Delsarte–Yudin bounds for 29 axes on ℝP² with the Yukawa repulsion exp(−5r)/r

N = 29 undirected axes in ℝ³ act as classical particles. Two at an angle θ have the distance r = sin θ. The energy E sums exp(−5r)/r over all 406 pairs, and E₀ is its minimum.

Bounds are rounded outwards (lower ones down, upper ones up). Gaps come from the printed bounds.

Write exp(−5r)/r as f(t), with t = cos²θ. The zonal polynomials of ℝP² are P₁ = (3t − 1)/2, P₂ = (35t² − 30t + 3)/8, P₃ = (231t³ − 315t² + 105t − 5)/16, P₄ = (6435t⁴ − 12012t³ + 6930t² − 1260t + 35)/128, P₅ = (46189t⁵ − 109395t⁴ + 90090t³ − 30030t² + 3465t − 63)/256, P₆ = (676039t⁶ − 1939938t⁵ + 2078505t⁴ − 1021020t³ + 225225t² − 18018t + 231)/1024, … By the addition theorem, each structure factor S_k = 1 + (2/29) Σ_pairs P_k(t) is a sum of squares. For h = Σ c_k P_k,
E = 420.5 c₀ − 14.5 h(1) + Σ_pairs (f − h) + 14.5 Σ_(k≥1) c_k S_k,
so E₀ ≥ 420.5 c₀ − 14.5 h(1) if h ≤ f and c₁, c₂, … ≥ 0.

Where should h touch f? The uniform moments are ⟨t^j⟩ = 1/3, 1/5, 1/7, 1/9, 1/11, 1/13, 1/15, … If S₁ to S_m vanished, a particle's 28 partners would have Σ t^j = 29⟨t^j⟩ − 1 = 26/3, 24/5, 22/7, 20/9, 18/11, 16/13, 14/15, … up to j = m. Rule m, the Gauss or Radau quadrature for these sums, puts w partners at each root t of a polynomial. As f's derivatives are nonnegative, its Hermite interpolant there is an h ≤ f. Each has c_k ≥ 0, and proves E₀ ≥ 14.5 Σ w f. The last column is the rule's own 1 + Σ w P_(m+1)(t), which no real configuration can make negative. All entries are calculated from the unrounded t and w.
m | polynomial | t (w) | f(t) | lower bound | S_(m+1)
1 | 42t − 13 | 0.310 (28) | 0.01888 | 7.6 | −9.3
2 | t(65t − 36) | 0 (12.35), 0.554 (15.65) | 0.006738, 0.05307 | 13.24 | −7.0
3 | 805t² − 630t + 57 | 0.104 (17.99), 0.678 (10.01) | 0.009310, 0.1034 | 17.43 | −5.2
4 | t(1197t² − 1190t + 225) | 0 (7.7), 0.254 (13.08), 0.740 (7.22) | 0.006738, 0.01542, 0.1534 | 19.74 | −3.2
5 | 1617t³ − 1890t² + 525t − 20 | 0.045 (12.13), 0.358 (9.89), 0.766 (5.98) | 0.007729, 0.02268, 0.1842 | 20.588 | −0.50
6 | t(1716t³ − 2079t² + 630t − 35) | 0 (3.03), 0.071 (9.8), 0.372 (9.29), 0.768 (5.87) | 0.006738, 0.008386, 0.02400, 0.1870 | 20.641 | 5.8
At m = 7, 6435t⁴ + 12012t³ − 20790t² + 6300t − 245 has a root outside (0, 1). Rule 6 has S₈ = 1.4, S₉ = −2.8, S₁₀ = 2.5, S₁₁ = −0.80, S₁₂ = 2.1.

For an explicit h of degree 5, round the nodes to 0.05, 0.05, 0.35, 0.35, 0.75, 0.75 (doubled where h is tangent). Calculated unrounded and shown to 5 decimals, f's divided differences are
order 0: 0.00785, 0.00785, 0.02202, 0.02202, 0.16417, 0.16417
order 1: 0.02425, 0.04725, 0.08523, 0.35537, 1.14919
order 2: 0.07666, 0.12658, 0.67537, 1.98455
order 3: 0.1664, 0.78398, 3.27295
order 4: 0.88225, 3.55568
order 5: 3.81918
h = 0.00785 + 0.02425(t − 0.05) + 0.07666(t − 0.05)² + 0.1664(t − 0.05)²(t − 0.35) + 0.88225(t − 0.05)²(t − 0.35)² + 3.81918(t − 0.05)²(t − 0.35)²(t − 0.75)
= 0.00607 + 0.05175t − 0.43821t² + 2.49685t³ − 5.03747t⁴ + 3.81918t⁵
= 0.07985 + 0.2731 P₁ + 0.26914 P₂ + 0.17518 P₃ + 0.07972 P₄ + 0.02117 P₅.
Here f − h = (t − 0.05)²(t − 0.35)²(t − 0.75)² f⁽⁶⁾(ξ)/720 ≥ 0, h(1) = 0.8982 and E₀ ≥ 20.55.

Rule 6 violates S₉ ≥ 0. Linear programs go further, with h ≤ f proved in interval arithmetic.
degree | k > 6 held at S_k ≈ 0 | nearest shells t (w) with w ≥ 0.01, uncertified | lower bound | next S_k ≤ −0.002 (k ≤ 22) | seconds
9 | 9 | 0.161 (3.3), 0.381 (8.63), 0.769 (5.84) | 20.649 | S₁₀ = −1.4 | 0.07
10 | 8, 9, 10 | 0.276 (4.2), 0.406 (6.24), 0.77 (5.78) | 20.666 | S₁₁ = −0.28 | 0.07
11 | 8, 9, 10, 11 | 0.295 (4.87), 0.415 (5.37), 0.77 (5.77) | 20.669 | S₁₆ = −0.72 | 0.09
16 | 8, 9, 10, 11, 16 | 0.297 (4.9), 0.415 (5.31), 0.77 (5.77) | 20.669 | S₁₇ = −0.52 | 0.09
22 | 8, 9, 10, 11, 16, 17, 20 | 0.301 (4.95), 0.417 (5.15), 0.77 (5.77) | 20.669 | – | 0.1

The best of 1000 numerical descents has, numerically, the point group C2h, 17 kinds of site and the Delaunay coordinations 5 (×6), 6 (×23), with t from 8×10⁻⁸ to 0.800. Its verified energy gives 20.669 ≤ E₀ ≤ 20.851. Relative to the upper bound, the gap is 64% at degree 1, 37% at 2, 16% at 3, 5.3% at 4, 1.3% at 5, 1.0% at 6, 0.97% at 9, 0.89% at 10, 0.87% at 11, 0.87% at 16 and 0.87% at 22.

Of the remaining gap of 0.182, Σ (f − h) supplies 48.0% (all shares are uncertified, and from unrounded values). Here the trial's pairs are assigned to the relaxed optimum's nearest shell in t:
r | partners, relaxed | partners, trial | share of gap
0.480 | 5.77 | 5.79 | 44.9%
0.764 | 5.15 | 5.1 | 3.0%
0.836 | 4.95 | 4.28 | 0.1%
0.927 | 0.50 | 1.86 | under 0.1%
0.972 | 8.61 | 7.59 | under 0.1%
0.993 | 2.71 | 2.21 | under 0.1%
1.000 | 0.31 | 1.17 | under 0.1%
The S_k supply 52.0%, with 11.4% from those that the next table leaves out. Forbidding P_k at degree 22 adds the last column to the relative gap. A 0 means zero within the solvers' tolerance.
k | c_k | relaxed S_k | trial S_k | share of gap | loss
1 | 0.278 | 0 | 5.6×10⁻⁵ | 0.1% | 83%
2 | 0.275 | 0 | 0.0011 | 2.5% | 56%
4 | 0.0837 | 0 | 0.0081 | 5.4% | 13%
5 | 0.0227 | 0 | 0.051 | 9.3% | 3.9%
6 | 0 | 0.084 | 0.46 | 0% | 0
7 | 0 | 5.9 | 4.9 | 0% | 0
8 | 0.00483 | 0 | 0.44 | 17.0% | 0.061%
9 | 0.00558 | 0 | 0.14 | 6.3% | 0.084%

No slack term can exceed the gap, so a ground state has every r ≥ 0.31 (by interval bounds on the last f − h; the trial's least is 0.447) and S₁ ≤ 0.182/(14.5c₁) ≤ 0.046.